Quantum free energy of a sextic oscillator at T = 1/2

With ħ and Boltzmann's constant 1, H = p²/2 + V on the whole line, and V = 4x⁶ + x². Bound F = −T ln Z, where Z = tr e^(−H/T).

Bounds are rounded outwards (lower ones down, upper ones up), and the gaps between them come from the printed numbers, unless stated otherwise.

Take a Gaussian state centred at 0 with variances 3/20 in x and 32/19 in p. By Wick, ⟨x⁶⟩ = 81/1600 and ⟨x²⟩ = 3/20, so ⟨H⟩ = 16/19 + 81/400 + 3/20 = 9079/7600. The variances' product is (n + ½)² = 24/95, and that Bose occupation n gives the entropy S = (n + 1)ln(n + 1) − n ln n ≈ 0.01823. Any state has ⟨H⟩ − TS ≥ F (Gibbs–Bogoliubov), so F ≤ 1.1855.

Oscillator states |n⟩ of frequency 10/3 have ⟨H⟩ = (27/100)n³ + (81/200)n² + (188/75)n + 1423/1200, whose lowest values are 1.186, 4.368, 9.979, 19.641, 34.973. By Peierls's inequality their Boltzmann factors sum to at most Z, so all those with n ≤ 39 together give F ≤ 1.1850.

From below, V = (7/4)x² − 1/8 + P with P = (4x² + 2)(x² − 1/4)² ≥ 0. Dropping P lowers every level, and leaves a harmonic well with floor −1/8 and ω² = 7/2. The floor plus T ln(2 sinh(ω/2T)), about −0.1250 + 0.9234, gives F ≥ 0.7984.

Golden–Thompson, tr e^(A+B) ≤ tr e^A e^B, puts F above its classical value: Z ≤ √(T/2π) ∫e^(−V/T). The first factor is 0.2821, and interval arithmetic puts the integral at most 0.9980, so F ≥ 0.6337. Keeping ω²x²/2 with the kinetic energy, for ω = 5/2, Mehler's kernel gives Z ≤ √(ω/(2π sinh(ω/T))) ∫exp((κx² − V)/T) with κ = ω²/2 − Tω tanh(ω/2T) ≈ 1.892. The first factor is 0.07323, and with κ unrounded the integral is at most 1.823, so F ≥ 1.0068.

Jensen's inequality for paths about their centroid (Feynman–Hibbs) smears V with variance 1/(12T) = 1/6 into 4x⁶ + 10x⁴ + 6x² + 4/9. The same formula then bounds Z from below, with an integral of at least 0.19483, so F ≤ 1.4506. Binding paths to their centroid with frequency ω = 10/3 (Feynman–Kleinert) cuts the variance to v = (T/ω²)(u coth u − 1) ≈ 0.10538, where u = ω/2T, and adds T ln(sinh u/u) − ω²v/2 ≈ 0.132. The potential is then about 4x⁶ + 6.323x⁴ + 2.999x² + 0.3076. Unrounded, it gives an integral of at least 0.3360, so F ≤ 1.1781.

Another split, picked for its gap in a larger basis, is V = (31/4)x² − 27/8 + P with P = (4x² + 6)(x² − 3/4)². Now keep P, and let Π project on the harmonic well's lowest states. The levels of ΠHΠ bound F from above. Replacing P by the smaller PΠ(ΠPΠ)⁻¹ΠP (Bazley–Fox) bounds it from below, and changes only finitely many harmonic levels, so the rest sum exactly. Gaps are relative to the estimated mean energy above V's minimum, Δ ≈ 1.15.
states | F ≥ | F ≤ | gap/Δ | time
2 | 1.118 | 1.233 | 10% | <0.01 s
4 | 1.120 | 1.169 | 4.3% | <0.01 s
6 | 1.1354 | 1.1395 | 0.36% | <0.01 s
8 | 1.1365 | 1.1394 | 0.25% | <0.01 s
12 | 1.13691 | 1.13704 | 0.011% | <0.01 s
16 | 1.136951 | 1.136977 | 0.0023% | <0.01 s
24 | 1.1369609 | 1.1369615 | 5.2×10⁻⁵% | <0.01 s
With 12 states the first levels lie in [1.1383, 1.1385], [4.0649, 4.0659], [8.161, 8.169], [13.17, 13.20], [18.92, 19.13]. With the first split, 12 states would leave an unrounded gap of 0.66% of Δ.

These are the bounds on F over a range of temperatures, with each simple method's parameters chosen anew.
T | harmonic: F ≥ | classical: F ≥ | Mehler: F ≥ | 24 states | Gaussian: F ≤ | Peierls: F ≤ | Hibbs: F ≤ | Kleinert: F ≤
2 | −0.014 | 0.377 | 0.566 | [0.670, 0.671] | 0.807 | 0.779 | 0.696 | 0.686
1 | 0.661 | 0.713 | 0.977 | [1.085, 1.086] | 1.150 | 1.148 | 1.159 | 1.115
1/2 | 0.798 | 0.633 | 1.006 | [1.136, 1.137] | 1.186 | 1.185 | 1.451 | 1.179
1/4 | 0.810 | 0.464 | 0.969 | [1.138, 1.139] | 1.186 | 1.185 | 3.372 | 1.184
1/8 | 0.810 | 0.310 | 0.927 | [1.138, 1.139] | 1.186 | 1.185 | 19.023 | 1.185